Weighted clusters for the SU(4) Heisenberg model on the J₁–J₂ triangular lattice, J = (1, 0.2)

SU(4) spins, each with four colours, sit on the infinite J₁–J₂ triangular lattice. Its 2D cell has one site (A), and A(1,0) is A shifted by (1,0) cells. Each cell's six bonds form two symmetry classes:
class 1, J₁ = 1: A–A(1,0), A–A(0,1), A–A(1,−1) (first neighbours, making a connected net)
class 2, J₂ = 0.2: A–A(1,1), A–A(2,−1), A–A(1,−2) (second neighbours, making separate nets)
H = Σ J Pᵢⱼ counts each bond once. Pᵢⱼ swaps two sites' colours. Bound the ground-state energy per site, e.

Bounds are rounded outwards (lower ones down, upper ones up), and a tiny safety margin can shift even round values. Gaps and percentages come from the printed numbers.

Let p₁, p₂ be the means of ⟨P⟩ over each class. Then e = 3p₁ + 0.6 p₂. The contents of Young diagrams with at most four rows show 6p₁ ≥ −3 on a six-arm star (A, A(1,0), A(−1,0), A(0,1), A(0,−1), A(1,−1), A(−1,1)) and 6p₁ + 6p₂ ≥ −3 on a twelve-arm star. Multiplying by 0.4 and 0.1 and summing gives e ≥ −1.5000.

Any state bounds e from above. These repeat a unit along the given cell vectors, perhaps with commuting or disjoint gates on top, so that interval arithmetic can evaluate them on the infinite lattice.
optimized unit | repeated by | e ≤
four unentangled spins | (2,0) (0,2) | 10⁻⁶
one 8-site cluster | (2,0) (2,−4) | −0.7655
one 8-site cluster joined by four 2-site gates | (2,0) (2,−4) | −0.7655

For Anderson's cluster bound, spread one cell's total couplings, 3 for p₁ and 0.6 for p₂, over the matching terms in a cluster, to make an operator W. Averaged over its symmetry copies, ⟨W⟩ = e in the ground state, so e ≥ λ for its lowest eigenvalue λ. The weights can be tuned, and other terms added with weights that cancel over equivalent places, since neither changes that average. These are five of 38 clusters tried with tuned weights, each the best trade-off of bound and simplicity in its size range, except III, picked as a weaker contrast:
I, a class-1 triangle with two of its 18 neighbours: A, A(1,0), A(0,1), A(1,1), A(1,−1)
II, a class-1 triangle with three of its 18 neighbours: A, A(1,0), A(0,1), A(1,1), A(1,−1), A(−1,1)
III, A with six of its twelve neighbours: A, A(1,0), A(−1,0), A(0,1), A(0,−1), A(1,−1), A(−1,1)
IV, a class-1 triangle with five of its 18 neighbours: A, A(1,0), A(0,1), A(−1,1), A(1,1), A(1,−1), A(2,0), A(2,−1)
V, a class-1 triangle with seven of its 18 neighbours: A, A(1,0), A(0,1), A(−1,1), A(1,1), A(1,−1), A(2,0), A(2,−1), A(0,−1), A(0,2)

The table has certified lower bounds on e, with the number of free weights in brackets. The gap is from a row's best bound to the best trial state's energy, relative to 1.6655, that state's depth below the infinite-temperature energy 0.9.
cluster | sites | bonds by class | equal weights | tuned weights | added pair terms | added three-site terms | gap | seconds
I | 5 | 7+2 | −2.4618 | −2.1893 (3) | none free | −2.1893 (5) | 85% | 0.1
II | 6 | 9+3 | −1.9017 | −1.7800 (1) | none free | −1.7774 (2) | 61% | 0.2
III | 7 | 12+6 | −1.9727 | −1.8001 (1) | none free | −1.8001 (2) | 62% | 0.3
IV | 8 | 14+7 | −1.9581 | −1.4906 (10) | −1.4906 (12) | −1.4196 (33) | 39% | 2
V | 10 | 18+11 | −1.6580 | −1.3542 (14) | −1.3497 (20) | not run | 35% | 7
On V, tuned weights close 34% of the gap from −1.6580 and added pair terms 0.50%. The 6 sites of II beat the 7 of III by 0.0227.

Number the sites of V from 1 to 10. Each row's terms share its weight evenly.
for | terms | equal weight | mean in a ground state of that W | tuned weight
p₁ | 1–2, 2–3 | 1/3 | 0.020 | 0.656
p₁ | 1–3 | 1/6 | −0.596 | 0.223
p₁ | 1–4, 3–4 | 1/3 | −0.638 | 0.242
p₁ | 1–6, 3–5 | 1/3 | −0.354 | 0.205
p₁ | 1–9, 3–10 | 1/3 | −0.786 | 0.27
p₁ | 2–5, 2–6 | 1/3 | −0.383 | 0.619
p₁ | 2–7, 2–8 | 1/3 | −0.903 | 0.63
p₁ | 5–7, 6–8 | 1/3 | −0.608 | 0.077
p₁ | 5–10, 6–9 | 1/3 | −0.616 | 0.087
p₁ | 7–8 | 1/6 | −0.872 | −0.009
p₂ | 1–5, 3–6 | 6/55 | 0.148 | 0.157
p₂ | 1–8, 3–7 | 6/55 | 0.099 | 0.096
p₂ | 2–4 | 3/55 | 0.059 | 0.136
p₂ | 2–9, 2–10 | 6/55 | 0.375 | 0.26
p₂ | 4–9, 4–10 | 6/55 | −0.358 | −0.023
p₂ | 5–8, 6–7 | 6/55 | −0.205 | −0.026
Equal weights let p₁ be −0.903 on 2–7 but 0.020 on the equivalent 1–2. Tuning gives these two terms the weights 0.32 and 0.33, and both means become −0.459 in a mixture of the tuned W's lowest states. For the Young diagrams [4,3,2,1], [5,2,2,1], [3,3,3,1], [3,3,2,2], [4,2,2,2], W's lowest levels are −1.3543, −1.3542, −1.3540, −1.3540, −1.3540, and no other sector goes below the least of them. With these rounded weights, interval Cholesky factorization proves W ≥ −1.3543, so e ≥ −1.3543. The table's −1.3542 comes from a separate certificate, with the weights tuned to seven decimals.

That optimum still tells apart operators that the lattice makes equivalent. Added terms equalize the set below, the best of up to four tried, using four of the six further free weights.
added terms | mean beforehand | weight
P on 1–7, 3–8 | 0.692 | −0.061
P on 1–10, 3–9 | 0.759 | 0.006
P on 4–5, 4–6 | 0.749 | 0.024
P on 5–6 | 0.726 | −0.009
P on 7–10, 8–9 | 0.820 | 0.04
The 16 earlier weights are now 0.71, 0.202, 0.222, 0.19, 0.244, 0.668, 0.682, 0.038, 0.057, −0.013, 0.113, 0.078, 0.16, 0.3, −0.013, −0.038. With this rounding, W ≥ −1.3505, so e ≥ −1.3505, a gain of 0.0038. The table's −1.3497 comes from a separate certificate, with all 20 free weights tuned to seven decimals.

The best lower bound is the table's entry for V with added pair terms, whose certificate isn't printed. So −1.3497 ≤ e ≤ −0.7655, which is 0.7655 to 1.3497 below the unentangled state's 0.
uncertified mean | optimum of cluster V | best trial state | difference × coefficient in e
p₁ | −0.4570 | −0.2854 | 0.5148
p₂ | 0.0358 | 0.1512 | 0.0692
The last column adds up to 0.5840, which differs from cluster V's gap of 0.5842 owing to rounding.

Retuning cluster IV, without added terms, at other values of J₂ gives these bounds, beside its uncertified means:
J₂ | e ≥ | p₁ | p₂
−0.4 | −2.2001 | −0.33 | 1.00
−0.2 | −1.7600 | −0.49 | 0.47
0 | −1.4989 | −0.50 | 0.34
0.4 | −1.6794 | −0.37 | −0.47
0.6 | −2.0509 | −0.23 | −0.76
1 | −3.0001 | −0.20 | −0.80
Used as a trial state at another J₂, the original ground state has energy e + (3p₂)(J₂ − 0.2), which can't be below that row's bound. Since e ≤ −0.7655, J₂ = 1 gives p₂ ≥ (−3.0001 + 0.7655)/2.4 ≥ −0.932 and J₂ = −0.4 gives p₂ ≤ (−2.2001 + 0.7655)/(−1.8) ≤ 0.797.